Josephson array at offset charge 1/2 on the plane of coupled ladders: moment bootstrap

On the infinite plane of coupled ladders (a square lattice whose horizontal bonds are, column by column, rungs and links), each site has a phase θ and an integer charge n = −i∂/∂θ. A site has 2 leg bonds, 1 rung bond and 1 link bond. With ν = n − 1/2 and θ_ij = θ_i − θ_j,
H = ½ Σ ν_i² − (1/8) Σ_leg cos θ_ij − (1/32) Σ_rung cos θ_ij − (1/32) Σ_link cos θ_ij.
Bound the ground-state energy per site, e.

Bounds and proved ranges are rounded outwards (lower ends down, upper ends up). Gaps come from the rounded bounds.

A first lower bound is an uncertainty relation. Let C + iS = (1/8) Σ_leg exp i(θ − θ_j) + (1/32) exp i(θ − θ_rung) + (1/32) exp i(θ − θ_link) around a site, so that C² + S² ≤ 25/256. For A = ν − i(0.8)S, A†A ≥ 0 reads ν² ≥ 0.8C − 0.64S². A site's energy is at least ½ν² − ½C ≥ 0.32C² − 0.1C − 1/32, so e ≥ −5/128. Using instead ν² ≥ 1/4 and C ≤ 5/16 gives −1/32.

Trial states give the upper bounds 0.0795 from a mean-field product with ⟨n⟩ = 0.50 and |⟨exp iθ⟩| = 0.58; 0.0750 from a product of clusters of 4 sites.

The bootstrap works with the moments of a large periodic lattice's ground state, which stays a ground state when averaged over the space group, complex conjugation, the global phase and (θ, ν) → (−θ, −ν). Let 1 be a neighbour of site 0 across a leg bond, 2 be a neighbour across a rung bond and 3 be a neighbour across a link bond, with a prime for another such neighbour, and average over the choices. Products are Weyl-ordered. Then
e = ½⟨ν²⟩ − (1/8)⟨cos(θ₀ − θ₁)⟩ − (1/64)⟨cos(θ₀ − θ₂)⟩ − (1/64)⟨cos(θ₀ − θ₃)⟩.
Minimizing this under constraints that the ground state obeys gives a lower bound. For any operators O, the matrix ⟨O†O′⟩ is positive (positivity), and ⟨[H, O]⟩ = 0 (stationarity). As no O can lower the energy, the matrix G(O, O′) = ½⟨O†[H, O′] + O′†[H, O]⟩ is positive too (stability). For example,
⟨[H, ν₀ exp i(θ₀ − θ₁)]⟩ = −1/16 − (1/16)⟨cos(θ₁ − θ₁′)⟩ − (1/64)⟨cos(θ₁ − θ₂)⟩ − (1/64)⟨cos(θ₁ − θ₃)⟩ − ⟨ν₀ν₁ cos(θ₀ − θ₁)⟩ + ⟨ν₀² cos(θ₀ − θ₁)⟩ + (1/16)⟨cos(2θ₀ − 2θ₁)⟩ + (1/16)⟨cos(2θ₀ − θ₁ − θ₁′)⟩ + (1/64)⟨cos(2θ₀ − θ₁ − θ₂)⟩ + (1/64)⟨cos(2θ₀ − θ₁ − θ₃)⟩ = 0
⟨[H, ν₀ exp i(θ₀ − θ₂)]⟩ = −1/64 − (1/8)⟨cos(θ₁ − θ₂)⟩ − (1/64)⟨cos(θ₂ − θ₃)⟩ − ⟨ν₀ν₂ cos(θ₀ − θ₂)⟩ + ⟨ν₀² cos(θ₀ − θ₂)⟩ + (1/64)⟨cos(2θ₀ − 2θ₂)⟩ + (1/8)⟨cos(2θ₀ − θ₁ − θ₂)⟩ + (1/64)⟨cos(2θ₀ − θ₂ − θ₃)⟩ = 0
G(ν, ν) = (1/8)⟨cos(θ₀ − θ₁)⟩ + (1/64)⟨cos(θ₀ − θ₂)⟩ + (1/64)⟨cos(θ₀ − θ₃)⟩
G(exp(iθ), exp(iθ)) = 1/2
G(ν exp(iθ), ν exp(iθ)) = 1/8 + (3/2)⟨ν²⟩ + (1/8)⟨cos(θ₀ − θ₁)⟩ + (1/64)⟨cos(θ₀ − θ₂)⟩ + (1/64)⟨cos(θ₀ − θ₃)⟩
G(exp(iθ), ν exp(iθ)) = 1/4 + ⟨ν²⟩

The first rung is positivity for the operators 1, ν₀, and ν_j and exp ±iθ_0j for the 4 neighbours j of site 0. Later rungs add stationarity and stability, which grow with the moments in use, and these groups of operators (not counting any that the first rung has):
phases (25 operators): exp iθ within three steps
far (32 operators): ν and exp iθ_ij on bonds with an end within one step
two-step (28 operators): exp iθ_ik for two-step paths ijk that contain site 0
doubles (44 operators): exp 2iθ_ij on bonds at site 0, and exp ±i(θ_ji + θ_jk) for paths ijk that contain site 0
kicks (26 operators): exp iθ_i times 1, ν_i, ν_j or exp iθ_ij on the same bonds
currents (16 operators): ν_i exp ±iθ_ij there
integers: ⟨O†N(N − 1)O′⟩ is positive for phase factors O, as N = n₀ or n₀ + n_j is a whole number
Each dual certificate is checked in interval arithmetic. Its residual is controlled by a priori bounds from ⟨ν²⟩ ≤ 0.57, which holds because e is at most the energy of n = 0.

Each row keeps the earlier constraints. Where there was a choice, the first column shows the gap that each candidate would leave, and the best was taken. Gaps to 0.0750 are relative to the best trial state's gain over the state n = 0, which is 1/8 − 0.0750 = 0.0500.
gap if added | added | moments | largest matrix | e ≥ | gap | seconds (other candidates excluded)
– | first rung | 22 | 14 | −0.0280 | 206% | 0.02
phases 206%, far 200%, two-step 189%, doubles 184%, kicks 173%, currents 174%, integers 96%, stationarity 206%, stability 206% | integers | 124 | 14 | 0.0271 | 96% | 0.04
phases 96%, far 89%, two-step 83%, doubles 74%, kicks 41%, currents 40%, stationarity 95%, stability 96% | currents | 139 | 30 | 0.0548 | 40% | 0.06
phases 35%, far 33%, two-step 25%, doubles 36%, kicks 34%, stationarity 40%, stability 39% | two-step | 462 | 58 | 0.0624 | 25% | 0.3
phases 25%, far 25%, doubles 24%, kicks 25%, stationarity 25%, stability 25% | doubles | 818 | 102 | 0.0628 | 24% | 0.9
phases 24%, far 23%, kicks 24%, stationarity 24%, stability 24% | far | 1111 | 134 | 0.0633 | 23% | 2
phases 23%, kicks 23%, stationarity 22%, stability 23% | stationarity | 1111 | 134 | 0.0638 | 22% | 2
phases 22%, kicks 22%, stability 22% | stability | 1503 | 134 | 0.0640 | 22% | 5
phases 22%, kicks 22% | kicks | 1503 | 134 | 0.0640 | 22% | 4
– | phases | 1801 | 134 | 0.0644 | 21% | 9
The last rung has 179 stationarity equations. Its gap is 168% without integers, 23% without currents, 22% without kicks, 22% without two-step, 22% without phases, 22% without doubles, 22% without far and still 21% without stationarity or without stability.

Some optimal moments of the first and last rungs follow. They are uncertified, and quantities at an optimum use their unrounded values. Extremizing a moment on the last rung, with the energy held below the best trial state's, proves a range for it. A dash marks a first-rung moment that isn't in e, or a range that wasn't calculated.
moment | first rung | last rung | proved range
⟨ν²⟩ | 0.045 | 0.262 | 0.252 to 0.293
⟨cos(θ₀ − θ₁)⟩ | 0.33 | 0.44 | 0.32 to 0.48
⟨cos(θ₀ − θ₂)⟩ | 0.29 | 0.35 | −0.34 to 0.49
⟨cos(θ₀ − θ₃)⟩ | 0.291 | 0.350 | –
⟨ν₀ν₁⟩ | – | −0.080 | –
⟨cos(2θ₀ − 2θ₁)⟩ | – | 0.010 | –
At the last optimum, G(exp(iθ), ν exp(iθ))² ≤ G(exp(iθ), exp(iθ)) G(ν exp(iθ), ν exp(iθ)) reads 0.512² ≤ 0.500 × 0.585. In all, 0.0644 ≤ e ≤ 0.0750.

With integers, currents, two-step, doubles and far added, at other Josephson couplings:
factor | e ≥ | trial state's e | ⟨ν²⟩
1/4 | 0.1106 | 0.1139 | 0.249 to 0.262
1/2 | 0.0956 | 0.1018 | 0.249 to 0.278
2 | −0.011 | 0.012 | 0.25 to 0.41
4 | −0.182 | −0.145 | 0.26 to 0.60